Driven Jaynes–Cummings model: second level of a sector

A doublet (σz = ±1, σ₊ = σ₋† = |↑⟩⟨↓|) couples to an untruncated oscillator a. In units of a's quantum,
H = a†a + 2.5σz + 0.6(aσ₊ + a†σ₋) + 0.25(σ₊ + σ₋).
Enclose the second-lowest eigenvalue E among the states that H connects to |0,↓⟩ (no quanta).

Bounds are rounded outwards (lower ones down, upper ones up). Gaps and percentage errors come from the printed numbers.

aσ₊ annihilates |0,↓⟩, and σ₊ and a†σ₋ alternately generate |0,↓⟩, |0,↑⟩, |1,↓⟩, |1,↑⟩, |2,↓⟩, …. In this chain d(n) = ⟨n|H|n⟩ and β(n) = ⟨n−1|H|n⟩², counting sites from 0.
|j,↓⟩: d(2j) = j − 2.5, β(2j) = 0.36j.
|j,↑⟩: d(2j+1) = j + 2.5, β(2j+1) = 0.0625.
Thus d = −2.5, 2.5, −1.5, 3.5, −0.5, 4.5, 0.5, 5.5, … and β = 0, 0.0625, 0.36, 0.0625, 0.72, 0.0625, 1.08, 0.0625, ….

For any weight q > 0, a link can lower the energy by at most qψ(n)² + (β/q)ψ(n−1)², by a completed square. So H ≥ diag R, with R(n) = d(n) − q(n) − β(n+1)/q(n+1) and q(0) = 0. For the tail, q(2j) = 0.5j and q(2j+1) = 2.5 give
R(2j) = j − 2.5 − 0.5j − 0.025 = 0.5j − 2.525,
R(2j+1) = j + 2.5 − 2.5 − 0.72 = j − 0.72.
Beyond site 4, R(n) ≥ R(6) = −1.025 ≥ x = −1.602, so there the pivots of H − x, eliminated inwards by p(n) = d(n) − x − β(n+1)/p(n+1), are at least q(n). From q(5) = 2.5, rounding down:
p(4): 1.102 − 0.0625/2.5 → 1.077
p(3): 5.102 − 0.72/1.077 → 4.433
p(2): 0.102 − 0.0625/4.433 → 0.087
p(1): 4.102 − 0.36/0.087 → −0.036
p(0): −0.898 + 0.0625/0.036 → 0.838
With one negative pivot, Sylvester's law of inertia allows at most one level below x, so E ≥ −1.602.

Cutting the chain after site 4 can only raise each level (Ritz). At x = −1.6, rounding up:
p(4): 1.1 → 1.1
p(3): 5.1 − 0.72/1.1 → 4.446
p(2): 0.1 − 0.0625/4.446 → 0.086
p(1): 4.1 − 0.36/0.086 → −0.086
p(0): −0.9 + 0.0625/0.086 → −0.173
Two are negative, so E < −1.6.

Likewise, with more digits and enough sites to converge, for levels 1 to 3:
level | uncoupled | lower | upper
1 | −2.5 | −2.5135 | −2.5134
2 | −1.5 | −1.6005 | −1.6004
3 | −0.5 | −0.6841 | −0.6840
Levels 1 and 2 stay at least 0.912 apart.

Levels 1 to 3 have the mean spacing D ≈ 0.915. Each row is a separate certificate, whose pivots keep more digits than the worked ones.
last site kept | lower (pivots) | upper (chain cut there) | gap/D | time
1 | −2.03 (tail) | 2.52 | 5.0 | 2 ms
2 | −1.612 | −1.586 | 0.028 | 2 ms
3 | −1.6006 | −1.5986 | 0.0022 | 3 ms
4 | −1.600439 | −1.600391 | 5.2e-5 | 3 ms
5 | −1.6004126 | −1.6004099 | 3.0e-6 | 2 ms
6 | −1.600411787 | −1.600411763 | 2.6e-8 | 3 ms
(tail): set by the least R further out.

The uncertified eigenvector's largest weights are 97.3% on |1,↓⟩ and 2.0% on |0,↑⟩, with ⟨a†a⟩ ≈ 0.980 and ⟨σz⟩ ≈ −0.954. Second-order perturbation theory about site 2 gives −1.5 − 0.36/4 − 0.0625/5 ≈ −1.6025, which is too low by 0.23% of D.